TM gap above band 1 of a hexagonal photonic crystal of round rods, with plane group p31m

Light in the plane of an infinite crystal obeys −∇²E = (2πν)² εE, for the field perpendicular to the plane, where ν is 1 over the vacuum wavelength. The cell is spanned by two unit vectors 120° apart. With centres in fractional coordinates, ε = 16 in discs of radius 0.03 centred at (0, 2/3), (1/3, 1/3) and (2/3, 0); ε = 16 in discs of radius 0.07 centred at (0, 0.2), (0.2, 0) and (0.8, 0.8); and ε = 1 elsewhere. Bound max ν₁(k) and min ν₂(k) over the Brillouin zone.

Bounds, including that on |k|, are rounded outwards (lower ones down, upper ones up). So are the percentages that bound gap/midgap, which come from the printed bounds on ν.

Wave vectors are listed in the reciprocal basis, so exp(2πi G·r) is periodic for integers G = (h, j), and |G|² = (4/3)[h² + hj + j²]. The discs fill f = 3×π×0.03²/(√3/2) ≈ 0.009795 and 3×π×0.07²/(√3/2) ≈ 0.05333 of the cell. So ε has mean 1.947 and Fourier coefficients 15 × Σ f F S, where F = 2J₁(x)/x at x = 2π|G| × radius, and S is the mean of exp(−2πi G·r) over the centres. These are the first few, with each entry calculated from unrounded values:

G | G² | x | F | S | coefficient
(1, 0) | 4/3 | 0.22, 0.51 | 0.994, 0.968 | 0, 0.539 | 0.418
(1, 1) | 4 | 0.38, 0.88 | 0.982, 0.906 | −0.5 + 0.866i, −0.064 − 0.438i | −0.118 − 0.193i
(2, 0) | 16/3 | 0.44, 1.02 | 0.976, 0.876 | 0, −0.206 | −0.144
(2, 1) | 28/3 | 0.58, 1.34 | 0.959, 0.791 | 0, −0.436 − 0.709i | −0.276 − 0.448i
(3, 0) | 12 | 0.65, 1.52 | 0.948, 0.737 | 1, −0.206 | 0.018
(2, 2) | 16 | 0.75, 1.76 | 0.931, 0.660 | −0.5 − 0.866i, −0.436 − 0.709i | −0.299 − 0.493i
(3, 1) | 52/3 | 0.78, 1.83 | 0.925, 0.636 | 0, −0.064 − 0.438i | −0.032 − 0.223i

Write [g] for a function's matrix in the kept plane waves. Ritz's method, with [ε], gives upper bounds. By Cauchy–Schwarz, multiplication by a positive g is at least the operator that is [1/g]⁻¹ on those waves and 0 on the rest. Apply that to g = c − ε, with a constant c > 16. The omitted waves then decouple and see ε = c. So replacing [ε] by c − [1/g]⁻¹ gives lower bounds, so long as each omitted wave has |k + G|² ≥ cν².

For example, at k = (1/2, 0) keep the two waves with |k + G|² = 1/3, the next having 1. The better standing wave puts 0.0631 + 0.0278 of its square in the discs, so ν₁² ≤ (1/3)/(0.0909×16 + 0.9091×1), or ν₁ ≤ 0.376. For ν = 0.228, c ≈ 19.24, and the replacement's larger eigenvalue is c − 1/(0.0909×0.30864 + 0.9091×0.054825) ≈ 6.402, at most |k|²/ν² ≈ 6.412. So ν₁ ≥ 0.228 there.

Symmetry and time reversal leave 1/12 of the zone, a triangle with corners Γ = (0, 0), M = (1/2, 0) and K = (1/3, 1/3). There |k| ≤ 0.6667, so c = (least omitted |G| − 0.6667)²/0.63², rounded down, serves up to ν = 0.63. Where a coarse search puts the edges:

waves | next G² | c | ν₁ at K | ν₂ at M | time
13 | 16/3 | 6.79 | ≤ 0.394, no lower bound | ≤ 0.453, no lower bound | 5 ms
43 | 52/3 | 30.8 | [0.346, 0.383] | [0.403, 0.442] | 13 ms
121 | 48 | 98.7 | [0.3748, 0.3795] | [0.4328, 0.4378] | 76 ms
349 | 388/3 | 288 | [0.3780, 0.3792] | [0.43625, 0.43721] | 0.98 s

With 349 waves, the symmetry points and corners have:

k | vacuum ν² | ν₁ | ν₂
Γ | 0, 4/3 (×6) | [0.000, 0.001] | [0.585, 0.587]
M | 1/3 (×2) | [0.351, 0.353] | [0.436, 0.438]
K | 4/9 (×3) | [0.378, 0.380] | [0.487, 0.489]

The quadratic form is convex in k. So on a triangle, the top Ritz value in the centre's lowest state is greatest at a corner, and bounds ν₁ from above. Five triangles give ν₁ ≤ 0.4049:

corners | its ν there
Γ, M, (1/6, 1/6) | 0.0444, 0.4000, 0.2335
(1/6, 1/6), (1/3, 1/12), (1/4, 1/4) | 0.2366, 0.3010, 0.3373
(1/4, 1/4), (1/3, 1/12), (1/3, 5/24) | 0.3338, 0.3029, 0.3576
(1/4, 1/4), (1/3, 5/24), K | 0.3420, 0.3555, 0.3985
(1/3, 1/12), M, K | 0.3207, 0.3612, 0.4049

For ν₂, take the lower-bound form, replace it by its tangent in k at the centre, and add a large penalty, of rank one, on its own lowest state there. The least eigenvalue is then at most ν₂², and concave in k, so it's least at a corner. Five triangles give ν₂ ≥ 0.4037:

corners | its ν there
Γ, (1/4, 0), (1/6, 1/6) | 0.5789, 0.5319, 0.5221
(1/6, 1/6), (1/3, 1/12), K | 0.5183, 0.4772, 0.4375
(1/4, 0), (1/3, 1/12), (1/6, 1/6) | 0.5326, 0.4778, 0.5257
(1/4, 0), M, (1/3, 1/12) | 0.5268, 0.4037, 0.4811
(1/3, 1/12), M, K | 0.4660, 0.4186, 0.4527

Now bisect the worst cell repeatedly, each half keeping its parent's bound if that is better.

triangles | max ν₁ ≤ | min ν₂ ≥ | gap/midgap ≥ | time
1 + 1 | 0.4456 | 0.3846 | not proved | 0.4 s
5 + 5 | 0.4049 | 0.4037 | not proved | 2.2 s
20 + 20 | 0.3798 | 0.4356 | 13.6% | 9.1 s
80 + 80 | 0.3792 | 0.4362 | 13.9% | 32 s

So 0.3792 < ν < 0.4362 has no TM mode. Conversely ν₁ ≥ 0.3780 at K and ν₂ ≤ 0.43721 at M, which encloses both edges and limits the ratio to 14.6%. Before rounding, the cutoff's uncertainty in those two levels makes up nearly all of the enclosures' combined width. Those two Ritz states hold 76% and 55% of their electric energy where ε = 16.

TE modes fill this gap: band 1 runs from 0 at Γ to above 0.606 at K.

With 151 waves and other sizes:

radius | max ν₁ | min ν₂
0.015, 0.055 | [0.435, 0.443] | [0.485, 0.491]
0.025, 0.065 | [0.393, 0.399] | [0.449, 0.456]
0.035, 0.075 | [0.356, 0.362] | [0.414, 0.421]
0.045, 0.085 | [0.325, 0.330] | [0.382, 0.388]

Raising ε anywhere lowers every frequency, so 0.399 < ν < 0.414 stays free of TM modes even if each radius errs independently by up to 0.005.